Order of two Bloch levels at A in a hexagonal lattice with space group P6/mmm

A particle in the infinite continuum has H = −∇² + V, with

V = 0.6 C₁ + 0.5 C₂
C₁ = cos 2z
C₂ = [cos x + cos y + cos(x − y)] cos z

The coordinates are the phases bᵢ·r of the cell's reciprocal basis, so ∇² = ∂x² + ∂x∂y + ∂y² + 0.25∂z², with energies in units of ħ²b₁²/2m. Reciprocal vectors G = (h, j, l) have integer entries, and |G|² = h² + hj + j² + 0.25l².

At Bloch vector k = (0, 0, 1/2), sector A is even under (x, y, z) → (−x + y, y, z) and (−x, −x + y, z), and odd under (x, y, −z). Sector B is even under (−x, −x + y, z), (−x + y, y, z) and (−y, x − y, −z). Bound their lowest levels, E_A and E_B, and Δ = E_B − E_A.

Bounds are rounded outwards (lower ones down, upper ones up). Percentages, and bounds on Δ for this V, come from the printed numbers.

Term by term V ≥ −(0.6×1 + 0.5×3) = −2.1, and subdividing the cell proves V ≥ v = −1.07.

Sector A has symmetrized waves of kinetic energy 0.0625, 0.5625, 1.0625, …, of which seven are needed.

function | kinetic energy t | mean square
f₁ = sin(z/2) | 0.0625 | 1/2
f₂ = sin(3z/2) | 0.5625 | 1/2
f₃ = [cos x + cos y + cos(x − y)] sin(z/2) | 1.0625 | 3/4
f₄ = [cos x + cos y + cos(x − y)] sin(3z/2) | 1.5625 | 3/4
f₅ = sin(5z/2) | 1.5625 | 1/2
f₆ = [cos x + cos y + cos(x − y)] sin(5z/2) | 2.5625 | 3/4
f₇ = sin(7z/2) | 3.0625 | 1/2

C₁f₁ = −(1/2) f₂ + (1/2) f₅
C₂f₁ = −(1/2) f₃ + (1/2) f₄
Vf₁ = −0.3 f₂ − 0.25 f₃ + 0.25 f₄ + 0.3 f₅
C₁f₂ = −(1/2) f₁ + (1/2) f₇
C₂f₂ = (1/2) f₃ + (1/2) f₆
Vf₂ = −0.3 f₁ + 0.25 f₃ + 0.25 f₆ + 0.3 f₇

So f₁ has energy θ = 0.0625, and squared couplings (after normalization) w₂ = 0.3² = 0.09, w₃ = 0.25²×(3/2) = 0.09375, w₄ = 0.25²×(3/2) = 0.09375 and w₅ = 0.3² = 0.09. Orthogonal to f₁ and f₂, H ≥ t + v ≥ 1.0625 − 1.07 = −0.0075. So E = −0.394 is a lower bound if the Schur complement of H − E on f₁ and f₂ is nonnegative. Each other function lowers that by at most the product of its couplings over t + v − E, which leaves 1/2 × [[a, b], [b, c]], with
a = 0.4565 − 0.09375/0.3865 − 0.18375/0.8865 ≥ 0.0066
c = 0.9565 − 0.09375/0.3865 − 0.09375/1.8865 − 0.09/2.3865 ≥ 0.6265
|b| = |−0.3 + 0.09375/0.3865| ≤ 0.0575
As a > 0 and ac ≥ b², E_A ≥ −0.394. From above, f₁ + u f₂ has energy (0.0625 − 0.6 u + 0.5625 u²)/(1 + u²), and u = 0.47 gives E_A ≤ −0.078.

Sector B starts at t = 0.0625, 0.5625, 1.0625, …, of which seven are needed.

function | t | mean square
g₁ = cos(z/2) | 0.0625 | 1/2
g₂ = cos(3z/2) | 0.5625 | 1/2
g₃ = [cos x + cos y + cos(x − y)] cos(z/2) | 1.0625 | 3/4
g₄ = [cos x + cos y + cos(x − y)] cos(3z/2) | 1.5625 | 3/4
g₅ = cos(5z/2) | 1.5625 | 1/2
g₆ = [cos x + cos y + cos(x − y)] cos(5z/2) | 2.5625 | 3/4
g₇ = cos(7z/2) | 3.0625 | 1/2

C₁g₁ = (1/2) g₂ + (1/2) g₅
C₂g₁ = (1/2) g₃ + (1/2) g₄
Vg₁ = 0.3 g₂ + 0.25 g₃ + 0.25 g₄ + 0.3 g₅
C₁g₂ = (1/2) g₁ + (1/2) g₇
C₂g₂ = (1/2) g₃ + (1/2) g₆
Vg₂ = 0.3 g₁ + 0.25 g₃ + 0.25 g₆ + 0.3 g₇

Here θ = 0.0625, and w₂ = 0.3² = 0.09, w₃ = 0.25²×(3/2) = 0.09375, w₄ = 0.25²×(3/2) = 0.09375 and w₅ = 0.3² = 0.09. Keeping g₁ and g₂, with E = −0.394 below 1.0625 − 1.07:
a = 0.4565 − 0.09375/0.3865 − 0.18375/0.8865 ≥ 0.0066
c = 0.9565 − 0.09375/0.3865 − 0.09375/1.8865 − 0.09/2.3865 ≥ 0.6265
|b| = |0.3 − 0.09375/0.3865| ≤ 0.0575
As a > 0 and ac ≥ b², E_B ≥ −0.394. From above, g₁ + u g₂ has energy (0.0625 + 0.6 u + 0.5625 u²)/(1 + u²), and u = −0.47 gives E_B ≤ −0.078.

So far −0.316 ≤ Δ ≤ 0.316, which leaves the order open. Now let P project on a sector's n functions of least kinetic energy, listed above or not. Ritz's upper bound ignores the rest. Schur's lower bound keeps the couplings to them, but lowers V to −1.07 among them. Aronszajn's lowers W = V + 1.07 ≥ 0 to WP(PWP)⁻¹PW, and also bounds the second level, which Temple's inequality needs.

sector | n | Ritz (upper) | Schur | Aronszajn | Temple | (upper − best lower)/splitting | time
A | 1 | 0.07 | −0.70 | −0.58 | no bound | 3210% | 5 ms
A | 3 | −0.10 | −0.32 | −0.28 | −0.58 | 889% | 5 ms
A | 8 | −0.1920 | −0.1967 | −0.1963 | −0.2210 | 21% | 5 ms
A | 19 | −0.195307 | −0.195343 | −0.195342 | −0.195798 | 0.17% | 6 ms
A | 43 | −0.19533735 | −0.19533738 | −0.19533738 | −0.19533791 | 0.00015% | 8 ms
B | 1 | 0.07 | −0.70 | −0.58 | no bound | 3210% | 5 ms
B | 3 | −0.09 | −0.30 | −0.25 | −0.49 | 790% | 5 ms
B | 8 | −0.1734 | −0.1758 | −0.1756 | −0.1870 | 11% | 5 ms
B | 19 | −0.175068 | −0.175090 | −0.175089 | −0.175315 | 0.10% | 6 ms
B | 43 | −0.17508631 | −0.17508632 | −0.17508632 | −0.17508649 | 4.9×10⁻⁵% | 8 ms

Hence 0.02025103 ≤ Δ ≤ 0.02025107, and A is lower. Among all the levels at this k (uncertified), E_A is band 1 and E_B is band 2.

First-order perturbation theory gives Δ = 0, missing the splitting. Second order gives 0.0625 − 0.09/0.5 − 0.09375/1 − 0.18375/1.5 ≈ −0.33375 for A, which is provably too low, by about 683% of |Δ|. For B it gives 0.0625 − 0.09/0.5 − 0.09375/1 − 0.18375/1.5 ≈ −0.33375, which is provably too low, by about 783% of |Δ|.

With λV in place of V, second order predicts Δ ≈ 0 at every λ.

λ | certified Δ
−1 | [−0.163, −0.162]
0.25 | [0.00109, 0.00110]
0.5 | [0.00557, 0.00558]
1 | [0.0202, 0.0203]
2 | [0.0559, 0.0560]
4 | [0.130, 0.131]